The Lipkin–Meshkov–Glick model with 14 fermions: bounds from sums of squares

14 fermions occupy two 14-fold levels a distance 30 apart, in the multiplet of largest quasi-spin. They have the pair-scattering term −(S₊² + S₋²)/2 and an exchange term −(S_x² + S_y²). On the 15 states of S = 7, with [S_x, S_y] = iS_z,
H = −2 S_x² + 30 S_z.
Bound the lowest eigenvalue E.

Bounds are rounded outwards (lower ones down, upper ones up). Gaps and percentages come from the printed numbers, unless stated otherwise.

A coherent state along the unit vector n has ⟨S_x²⟩ = 45.5 n_x² + 3.5, so ⟨H⟩ = −91 n_x² + 210 n_z − 7. At n = (0, 0, −1), E ≤ −217.00. At the unrounded minimum the curvatures of ⟨H⟩/S are 4.000 and 30.00, so harmonic fluctuations would lower its −217.000 by (√30.00 − √4.000)²/4, to −220.023 (uncertified). With m the projection on the unrounded best n, the states m = 6 and 5 lie 17.0 and 36.0 above m = 7, and |⟨7|H|5⟩| ≈ 9.54. Mixing m ≥ 5 gives E ≤ −219.371, m ≥ 3 gives E ≤ −219.684 and m ≥ −1 gives E ≤ −219.708.

Berezin–Lieb. H is an integral over coherent-state projectors, which resolve the identity, of a function found by S_x → 8 n_x and S_x² → 8·8.5 n_x² − 4. So E is at least that function's minimum on the sphere. The function is −136 n_x² + 240 n_z + 8. Adding 136 (n² − 1) and completing squares, E ≥ 8 − 136 − 120²/136 ≥ −233.89.

Real squares. Adding 2 times the Casimir S_x² + S_y² + S_z² = 56 gives H + 112 = 2 S_y² + 2 S_z² + 30 S_z. Completing each square, E ≥ −112 − 15²/2 ≥ −224.50. Equality would need the sharp values S_y = 0 and S_z = −7.5, against ΔS_x ΔS_y ≥ |⟨S_z⟩|/2 = 3.75.

Complex squares are positive too, and bring in the commutators:
A = 0.21 S_x − 0.68 iS_y, A†A = 0.0441 S_x² + 0.4624 S_y² + 0.1428 S_z,
B = 2.21 S_z + 14.66, B†B = 4.8841 S_z² + 64.7972 S_z + 214.9156.
With 2.21 times the Casimir,
H + 123.76 = 0.21 S_x² + 2.21 S_y² + 2.21 S_z² + 30 S_z = A†A/0.21 + B†B/2.21 + r S_y² − 14.66²/2.21,
where r = 2.21 − 0.68²/0.21 ≈ 0.0081 > 0. So E ≥ −123.76 − 14.66²/2.21 ≥ −221.01.

Diagonalization gives E ≤ −219.70823, which is about 2.71 below the best coherent state's −217.000. Gaps are shares of that 2.71. The ground state's unrounded moments give ⟨A†A/0.21⟩ ≈ 0.42, ⟨B†B/2.21⟩ ≈ 0.87 and ⟨r S_y²⟩ ≈ 0.013. The harmonic estimate is too low by 12%. The best sums of squares of polynomials of degree d in the spin give these bounds, beside the (uncertified) moments of their dual solutions. Each row has its own certificate, which isn't printed, so d = 1 can beat the rounded squares above.
d | operators | E ≥ | gap | ⟨S_x²⟩ | ⟨S_y²⟩ | ⟨S_z²⟩ | ⟨S_z⟩ | time
1 | 4 | −220.99827 | 48% | 10.85 | 1.02 | 44.14 | −6.64 | 30 ms
2 | 9 | −219.70865 | 0.015% | 7.39 | 1.59 | 47.01 | −6.83 | 70 ms
3 | 16 | −219.70824 | 0.00037% | 7.39 | 1.59 | 47.01 | −6.83 | 0.2 s
exact | – | −219.70824 | – | 7.39 | 1.59 | 47.01 | −6.83 | –

For other spins, with the linear terms multiplied by S/7, the energy, that scale and each method's gap are below. The row S = 7 uses the figures above, and the others unrounded ones.
S | E ≤ | scale | Berezin–Lieb | real squares | d = 1 | d = 2
7/2 | −57.05 | 1.06 | 826% | 242% | 88% | ≤0.01%
7 | −219.70 | 2.71 | 523% | 177% | 48% | 0.015%
14 | −860.35 | 6.36 | 395% | 144% | 27% | 0.018%
28 | −3402.11 | 14.1 | 346% | 123% | 15% | 0.013%